Lower bounds from smaller clusters, for a biexciton with hole masses 10 and 1 and electron mass 2

Four point charges move in continuous three-dimensional space, with H = Σ pᵢ²/2mᵢ + Σᵢ<ⱼ qᵢqⱼ/rᵢⱼ and ħ = 1. Particles 1 to 4 have charges +1, −1, −1, +1 and masses 10, 2, 2, 1. E is the bottom of the spectrum, at zero total momentum, with identical particles symmetric in space. Labels such as 12 name groups of particles. Bound E by splitting H.

Bounds are rounded outwards (lower ones down, upper ones up). Gaps, and percentages of them, come from the printed numbers.

If H is split into pieces, E is at least the sum of their ground energies. An attraction −g/r with kinetic energy νk²/2, where the momentum k is conjugate to the separation, has the ground energy −g²/(2ν). An isolated pair has ν = 1/mᵢ + 1/mⱼ:
attracting pairs | g | ν | energy alone
12, 13 | 1 | 0.6 | −5/6
24, 34 | 1 | 1.5 | −1/3

Drop the repulsions (14, 23) and divide each particle's kinetic energy equally among its attractions. Rounded down, the pairs get ν₁₂ = ν₁₃ = 0.3; ν₂₄ = ν₃₄ = 0.75, so E ≥ −½[2 × 1/0.3 + 2 × 1/0.75] ≥ −4.6667. Better, particle 1 gives 0.5 to 12 and 0.5 to 13; 2 gives 0.95 to 12 and 0.05 to 24; 3 gives 0.95 to 13 and 0.05 to 34; 4 gives 0.5 to 24 and 0.5 to 34. Then ν₁₂ = ν₁₃ = ν₂₄ = ν₃₄ = 0.525, and E ≥ −½[4 × 1/0.525] ≥ −3.8096.

At zero total momentum p₁ can be eliminated, and any combination Σcₙpₙ with cⱼ − cᵢ = 1 (and c₁ = 0) is conjugate to the separation of i and j. A semidefinite program picks
k₁₂ = p₂ + 0.13p₃ + 0.35p₄, ν₁₂ = 0.528
k₁₃ = 0.13p₂ + p₃ + 0.35p₄, ν₁₃ = 0.528
k₂₄ = −0.25p₂ + 0.08p₃ + 0.75p₄, ν₂₄ = 0.857
k₃₄ = 0.08p₂ − 0.25p₃ + 0.75p₄, ν₃₄ = 0.857
To three decimals, Σνk² is 0.596p₂² + 0.596p₃² + 1.093p₄² + 0.206p₂·p₃ + 0.199p₂·p₄ + 0.199p₃·p₄, and twice the kinetic energy is 0.6p₂² + 0.6p₃² + 1.1p₄² + 0.2p₂·p₃ + 0.2p₂·p₄ + 0.2p₃·p₄. Unrounded, the latter minus the former is positive semidefinite. So E ≥ −½[2 × 1/0.528 + 2 × 1/0.857] ≥ −3.0609.

A triple can also keep part of a repulsion. Each takes a positive part of the kinetic form, which fixes its three ν (rounded here, with their shares of the isolated values; the rest of each is spent in triples that lack that pair). Its energy is at least inf (hφ)/φ for its Hamiltonian h and any φ > 0 (Barta). Here log φ is a polynomial of 255 terms in compactified distances, and Bernstein expansions verify the infimum. With optimized shares:
123: potential −0.66/r₁₂ − 0.66/r₁₃ + 0.71/r₂₃, with ν₁₂ = 0.3572 (60%), ν₁₃ = 0.3572 (60%), ν₂₃ = 0.4057 (41%). Its pair 12 alone would have −0.6097, and the triple is above −0.61834.
124 (and likewise 134): potential −0.34/r₁₂ − 0.6/r₂₄ + 0.5/r₁₄, with ν₁₂ = 0.2369 (39%), ν₂₄ = 0.6377 (43%), ν₁₄ = 0.1467 (13%). Its pair 24 alone would have −0.2823, and the triple is above −0.28402.
234: potential −0.4/r₂₄ − 0.4/r₃₄ + 0.29/r₂₃, with ν₂₄ = 0.6532 (44%), ν₃₄ = 0.6532 (44%), ν₂₃ = 0.0051 (0.51%). Its pair 24 alone would have −0.1225, and the triple is above −0.18283.
So E ≥ −0.61834 − 2 × 0.28402 − 0.18283 ≥ −1.3693.

Alternatively, keep all six forces. At each distance R of its nuclei, a hydrogen molecule's electrons lie above the clamped curve W(R), which includes 1/R and is bounded below separately. Let −ε(s) be the resulting lower bound on the nuclear motion sk²/2 + W, so that ε(0) = 1.1746. Let 2 and 3 play the molecule's electrons, with an inverse mass of at least a = 0.5, and keep only the relative motion of 1 and 4, whose inverse masses, rounded down, add up to ν = 1.1. Scaling gives s = ν/a ≥ 2.2, and E ≥ −ε/a = −1.0118/0.5 ≥ −2.0236. Better, give a share θ of the whole potential to this molecule, with a = 0.498, and the rest to a second, of opposite charges, in which 1 and 4 play the electrons, with inverse mass b = 0.1. What is left lets the nuclei vibrate with s = (1.1 − 2b)/a ≥ 1.8 and (1 − 2a)/b ≥ 0.04. So E ≥ −1.0118θ²/a − 1.1181(1 − θ)²/b, whose maximum, near θ = 0.846, is at least −1.7194. The value ε = 1.0118 isn't set by the well, but is all that is proved about W beyond R = 170.

From above, 200 correlated Gaussians give E ≤ −1.2129, in ball arithmetic. Relative to that energy:
pieces | E ≥ | gap | seconds
pairs, equal shares | −4.6667 | 285% | –
pairs, tuned shares | −3.8096 | 214% | –
pairs, mixed momenta | −3.0609 | 152% | 0.03
triples | −1.3693 | 13% | 80
one hydrogen molecule | −2.0236 | 67% | –
two hydrogen molecules | −1.7194 | 42% | –
Thus −1.3693 ≤ E ≤ −1.2129, from the row for triples. Triples close 92% of the gap that pairs leave.

The rest is uncertified. The triples' own trial energies add up to −1.3581, so up to about 7.2% of their gap comes from bounding them, and the rest from the splitting. With the repulsions dropped, the best triples would give about −2.97. In the Gaussian state the repulsion is 0.468 (14) and 0.562 (23), or 56% of the pairs' gap of 1.8480. Each triple's mean in that state exceeds its bound. The last column is the loss, relative to |E|, of the best splitting without that triple and its copies.
triple | mean | excess, over all copies | loss without it
123 | −0.58856 | 0.02978 | 37%
124 (×2) | −0.24460 | 0.07884 | 51%
234 | −0.13513 | 0.04770 | 12%

The relaxations' optimal ⟨1/r⟩, beside the Gaussian state's:
pairs | coupling | pairs' optimum | triples' optimum | Gaussians
12, 13 | −1 | 1.89 | 1.2 | 1.17
14 | +1 | dropped | 0.37 | 0.468
23 | +1 | dropped | 0.41 | 0.562
24, 34 | −1 | 1.17 | 0.60 | 0.562